Weighted clusters for the spin-1/2 Heisenberg model on a bond-depleted square lattice, J = (1, 1, 1)

Spins 1/2 sit on an infinite square lattice with 3/8 of its bonds removed. Its 2D cell has four sites (A, B1, B2, C), and A(1,0) is A shifted by (1,0) cells. Each cell's five bonds form three symmetry classes:
class 1, J₁ = 1: A–A(1,0) (making chains)
class 2, J₂ = 1: A–B1, A–B2 (making three-site paths)
class 3, J₃ = 1: B1–C, B2–C(0,−1) (making three-site paths)
H = Σ J Sᵢ·Sⱼ counts each bond once, with ħ = 1. Bound the ground-state energy per site, e.

Bounds are rounded outwards (lower ones down, upper ones up). Gaps and percentages come from the printed numbers.

Let c₁, c₂, c₃ be the means of ⟨S·S⟩ over each class. Then e = 0.25 c₁ + 0.5 c₂ + 0.5 c₃. Adding angular momenta shows 2c₃ ≥ −1 on a two-arm star (C, B1, B2(0,1)) and c₁ + 2c₂ ≥ −5/4 on a three-arm star (A, B1, B2, A(1,0)). Multiplying by 0.25 and 0.25 and summing gives e ≥ −0.5625.

Any state bounds e from above. These repeat a unit along the given cell vectors, perhaps with commuting or disjoint gates on top, so that interval arithmetic can evaluate them on the infinite lattice.
optimized unit | repeated by | e ≤
eight unentangled spins | (2,0) (0,1) | −0.3125 + 10⁻⁶
eight spins with 10 commuting gates exp(−iθSᶻSᶻ), one a bond, in local axes | (2,0) (0,1) | −0.4579
one 16-site cluster | (4,0) (2,−1) | −0.4580
one 16-site cluster joined by two 4-site and one 3-site gate | (2,0) (0,2) | −0.4777

For Anderson's cluster bound, spread one cell's total couplings, 1 for c₁, 2 for c₂ and 2 for c₃, over the matching terms in a cluster, to make an operator W. Averaged over its symmetry copies, ⟨W⟩ = 4e in the ground state, so e ≥ λ/4 for its lowest eigenvalue λ. The weights can be tuned, and other terms added with weights that cancel over equivalent places, since neither changes that average. These are six of 47 clusters tried with tuned weights, each the best trade-off of bound and simplicity in its size range, except V, picked as a weaker contrast:
I, B1 with its two neighbours and four further sites: B1, A, C, B2, B2(0,1), A(1,0), A(−1,0)
II, A with its four neighbours and four further sites: A, A(1,0), A(−1,0), B1, B2, C, C(0,−1), B1(0,−1), B2(0,1)
III, A with its four neighbours and six further sites: A, A(1,0), A(−1,0), B1, B2, C, C(0,−1), B1(0,−1), B2(0,1), A(0,1), A(0,−1)
IV, A with its four neighbours and eight further sites: A, A(1,0), A(−1,0), B1, B2, C, C(0,−1), B1(0,−1), B2(0,1), B1(1,0), B1(−1,0), B2(1,0), B2(−1,0)
V, C with its two neighbours and ten further sites: C, B1, B2(0,1), A, A(0,1), A(1,0), A(−1,0), A(1,1), A(−1,1), B1(1,0), B1(−1,0), B2(1,1), B2(−1,1)
VI, A with its four neighbours and ten further sites: A, A(1,0), A(−1,0), B1, B2, C, C(0,−1), B1(0,−1), B2(0,1), A(0,1), A(0,−1), B1(1,0), B1(−1,0), B2(1,0), B2(−1,0)

The table has certified lower bounds on e, with the number of free weights in brackets. The gap is from a row's best bound to the best trial state's energy, relative to that energy's magnitude, 0.4777.
cluster | sites | bonds by class | equal weights | tuned weights | added pair terms | added four-site terms | gap | seconds
I | 7 | 2+2+2 | −0.5262 | −0.5155 (2) | −0.5086 (3) | −0.5084 (6) | 6.4% | 0.1
II | 9 | 2+2+4 | −0.5181 | −0.5059 (1) | none free | none free | 5.9% | 0.2
III | 11 | 2+4+4 | −0.5572 | −0.5053 (2) | −0.5028 (4) | −0.5028 (10) | 5.3% | 0.5
IV | 13 | 2+6+4 | −0.5311 | −0.5051 (2) | −0.5036 (4) | not run | 5.4% | 0.9
V | 13 | 4+6+2 | −0.5936 | −0.5409 (1) | −0.5399 (6) | not run | 13% | 0.9
VI | 15 | 2+8+4 | −0.5353 | −0.5019 (3) | −0.4986 (8) | not run | 4.4% | 12
On VI, tuned weights close 58% of the gap from −0.5353 and added pair terms 5.7%. The 11 sites of III beat the 13 of V by 0.0371.

Number the sites of II from 1 to 9. Each row's terms share its weight evenly.
for | terms | equal weight | mean in a ground state of that W | tuned weight
c₁ | 1–2, 1–3 | 1 | −0.278 | 1
c₂ | 1–4, 1–5 | 2 | −0.429 | 2
c₃ | 4–6, 5–7 | 1 | −0.308 | 1.3
c₃ | 6–9, 7–8 | 1 | −0.628 | 0.7
Equal weights let c₃ be −0.628 on 6–9 but −0.308 on the equivalent 4–6. Tuning gives these two terms the weights 0.35 and 0.65, and both means become −0.467 in a mixture of the tuned W's lowest states. For total Sᶻ = 1/2, 3/2, 5/2, 7/2, 9/2, W's lowest levels are −2.0235, −2.0235, −1.5097, −0.7667, 1.2500. With these rounded weights, interval Cholesky factorization proves W ≥ −2.0235, so e ≥ −0.5059.

The best lower bound is the table's entry for VI with added pair terms, whose certificate isn't printed. So −0.4986 ≤ e ≤ −0.4777, which is 0.1652 to 0.1861 below the unentangled state's −0.3125. Quantum Monte Carlo on 960 sites at temperature 1/40 gives an uncertified −0.4827 ± 0.0001, 76% of the way from the lower bound to the upper.
uncertified mean | optimum of cluster VI | best trial state | difference × coefficient in e
c₁ | −0.3147 | −0.2715 | 0.0108
c₂ | −0.3693 | −0.3586 | 0.0054
c₃ | −0.4704 | −0.4613 | 0.0046
The last column adds up to 0.0208, which differs from cluster VI's gap of 0.0209 owing to rounding.

Retuning cluster IV, without added terms, at other values of J₂ gives these bounds, beside its uncertified means:
J₂ | e ≥ | c₁ | c₂ | c₃
0.25 | −0.3900 | −0.47 | −0.18 | −0.50
0.5 | −0.4196 | −0.42 | −0.28 | −0.49
0.75 | −0.4593 | −0.36 | −0.35 | −0.48
1.25 | −0.5549 | −0.27 | −0.41 | −0.46
1.5 | −0.6077 | −0.23 | −0.43 | −0.45
2 | −0.7191 | −0.18 | −0.46 | −0.44
Used as a trial state at another J₂, the original ground state has energy e + (0.5 c₂)(J₂ − 1), which can't be below that row's bound. Since e ≤ −0.4777, J₂ = 2 gives c₂ ≥ (−0.7191 + 0.4777)/0.5 ≥ −0.483 and J₂ = 0.25 gives c₂ ≤ (−0.3900 + 0.4777)/(−0.375) ≤ −0.233.